Sums of squares for a spin-½ chain of period two with XIX, ZZX, XZ and YY terms

Each cell n ∈ ℤ has two spins ½, with Pauli matrices (Xₙ, Yₙ, Zₙ) and (X′ₙ, Y′ₙ, Z′ₙ), and

H = Σₙ [−X′ₙX′ₙ₊₁ + 0.25 Z′ₙZₙ₊₁X′ₙ₊₁ − X′ₙZₙ₊₁ − 1.5 YₙY′ₙ].

Bound the ground-state energy per cell, e, by writing H as a constant plus squares.

Bounds are rounded outwards (lower ones down, upper ones up). Gaps come from the printed numbers.

Term by term, e ≥ −3.75. Anticommuting terms do better, with a term shared among its translates where that helps: (−X′₁Z₂ − 1.5Y₁Y′₁)² = 3.25 and (−X′₁X′₂ + 0.125Z′₁Z₂X′₂ + 0.125Z′₂Z₃X′₃)² = 1.03125, so e ≥ −√3.25 − √1.03125 ≥ −2.819.

A square A†A has a nonnegative mean, and a Pauli string's lies in [−1, 1]. Write ≃ for equality once summed over translates.
A = 10 − 6Y₁Y′₁ − 4X′₁Z₂ − 4X′₁X′₂ + Z′₁Z₂X′₂ has A†A = 169 − 120Y₁Y′₁ − 80X′₁Z₂ + 32Z₂X′₂ − 80X′₁X′₂ + 20Z′₁Z₂X′₂ ≃ 169 − 120Y₁Y′₁ + 32Z₁X′₁ − 80X′₁Z₂ − 80X′₁X′₂ + 20Z′₁Z₂X′₂.
The summand of H is then ≃ 0.0125 A†A − 2.1125 − 0.4 Z₁X′₁, so e ≥ −2.1125 − 0.4 = −2.5125.

Matrix-product states of bond dimension χ give e ≤ −2.303 (χ = 2) and −2.304 (χ = 4 to 32). The best product state found has −2.010, which puts the correlation energy at about 0.294. Gaps to −2.304 below are fractions of that.

A semidefinite program finds the best squares built from all strings, of limited length, in a window of sites (ordered 1, 1′, 2, …), with leftover terms of H bounded by their size:

most factors | most sites spanned | window | strings | e ≥ | gap | time
1 | 1 | 4 | 13 | −3.75 | 492% | 0.02 s
1 | 1 | 12 | 37 | −3.75 | 492% | 0.03 s
2 | 2 | 4 | 40 | −2.511 | 70% | 0.02 s
2 | 2 | 10 | 112 | −2.381 | 26% | 0.2 s
2 | 3 | 6 | 100 | −2.414 | 37% | 0.1 s
3 | 3 | 4 | 112 | −2.511 | 70% | 0.08 s
3 | 3 | 6 | 208 | −2.379 | 26% | 0.7 s
2 | 3 | 10 | 184 | −2.377 | 25% | 1 s
3 | 4 | 6 | 397 | −2.379 | 26% | 3 s

So −2.377 ≤ e ≤ −2.304. The lower bound comes from the row (2, 3, 10), by a separate certificate that is not printed. The row (2, 2, 10) falls from −2.381 to −2.494 when the squares may not use X′ₙ anywhere, −2.453 without YₙZ′ₙ, −2.440 without Zₙ, −2.389 without Z′ₙ, −2.387 without ZₙX′ₙ, −2.387 without ZₙY′ₙ, −2.387 without the identity and −2.383 without XₙY′ₙ. Other strings, which it uses no more than these, were not tested.

uncertified mean | best row's optimum | trial state
X′ₙX′ₙ₊₁ | 0.815 | 0.831
Z′ₙZₙ₊₁X′ₙ₊₁ | −0.076 | −0.089
X′ₙZₙ₊₁ | 0.817 | 0.835
YₙY′ₙ | 0.484 | 0.411
ZₙX′ₙ | 0.994 | 0.995